A two-electron CdTe quantum dot in a magnetic field

Two electrons move in a continuous plane with ħω₀ = 10 meV of parabolic confinement and a perpendicular field of 20 T. CdTe is modelled by one band with m* = 0.096, dielectric constant 10.2 and |g*| = 1.6, taking 1 hartree = 27211.4 meV and μ_B = 0.057884 meV/T as exact. Is the ground state a singlet or a triplet?

Bounds on ε, on energies and on the fields at which levels change order are rounded outwards (lower ones down, upper ones up). Percentages come from the printed bounds.

In meV, ½ħω_c = 0.057884 × 20/0.096 = 12.0592, ħω = √(10² + 12.0592²) = 15.6660, and the effective hartree is 27211.4 × 0.096/10.2² = 25.1086. So the relative motion is p² + r²/4 + λ/r with λ = √(25.1086/15.6660) = 1.26600. If λ/r raises its lowest level of angular momentum m by ε, the energy is 15.6660(2 + m + ε) − 12.0592m, less 1.6 × 0.057884 × 20 = 1.8523 for the triplets of odd m. Only m ≥ 0 can win.

In the free state, Bazley gives ε ≥ min(λ/⟨r⟩, 2), and first order ε ≤ λ⟨r⟩/(2m + 1). The tangent 1/r ≥ 3/2a − r²/2a³ leaves an oscillator.
m | ⟨r⟩ | Bazley | a | tangent | first order
0 | √(π/2) | 1.010 | 1.7 | 1.1171 + 1(√0.4846 − 1), so 0.813 | 1.587
1 | (3/2)√(π/2) | 0.673 | 2.2 | 0.8632 + 2(√0.7622 − 1), so 0.609 | 0.794
2 | (15/8)√(π/2) | 0.538 | 2.6 | 0.7304 + 3(√0.8559 − 1), so 0.505 | 0.596

Now let f be that state times n powers of r. Rayleigh–Ritz gives upper bounds, and the inner projection λ/r ≥ λ|g⟩⟨g|r|g⟩⁻¹⟨g|, on the functions g = (free Hamiltonian − energy)f, gives lower ones.
m | at λ = 0 | simple bounds | n = 8
0 | 31.332 | [47.154, 56.194] | [50.27740, 50.27741]
1 | 33.087 | [43.629, 45.526] | [44.77377, 44.77378]
2 | 38.546 | [46.973, 47.883] | [47.60123, 47.60124]
The tangent at a = 2.9 puts m = 3 above 47.216 even with the Zeeman term, and rises by about 2.8 for each further m. So the ground state is the m = 1 triplet, with the m = 2 singlet 2.82745 to 2.82747 meV higher. The simple bounds already decide among the listed m.

The first five m have these energies at other fields, where a higher m may lie lower.
B (T) | ħω | λ | m = 0 | m = 1 | m = 2 | m = 3 | m = 4
0 | √(100 + 0²) = 10.00 | 1.585 | [34.413, 34.414] | [39.206, 39.207] | [47.184, 47.185] | [56.072, 56.073] | [65.349, 65.350]
5 | √(100 + 3.0148²) = 10.445 | 1.550 | [35.693, 35.694] | [37.279, 37.280] | [43.096, 43.097] | [48.924, 48.925] | [56.077, 56.078]
10 | √(100 + 6.030²) = 11.68 | 1.466 | [39.204, 39.205] | [38.076, 38.077] | [42.433, 42.434] | [45.943, 45.944] | [51.732, 51.733]
30 | √(100 + 18.09²) = 20.67 | 1.102 | [63.708, 63.709] | [54.664, 54.665] | [56.937, 56.938] | [55.087, 55.088] | [59.384, 59.385]
40 | √(100 + 24.12²) = 26.11 | 0.9806 | [77.913, 77.914] | [65.791, 65.792] | [67.965, 67.966] | [64.379, 64.380] | [68.875, 68.876]
60 | √(100 + 36.1775²) = 37.5341 | 0.8179 | [106.840, 106.841] | [89.337, 89.338] | [91.939, 91.940] | [85.468, 85.469] | [90.934, 90.935]

These selected pairs of levels provably change order:
m | n | between (T) | width/upper end | time
0 and 1 | 2 | 7.76 and 7.94 | 2.3% | 0.31 s
0 and 1 | 3 | 7.8211 and 7.8242 | 0.040% | 0.27 s
0 and 1 | 4 | 7.82170 and 7.82184 | 0.0018% | 0.27 s
0 and 1 | 6 | 7.82172 and 7.82173 | 0.00013% | 0.27 s
1 and 3 | 8 | 32.01489 and 32.01490 | 3.1×10⁻⁵% | 0.27 s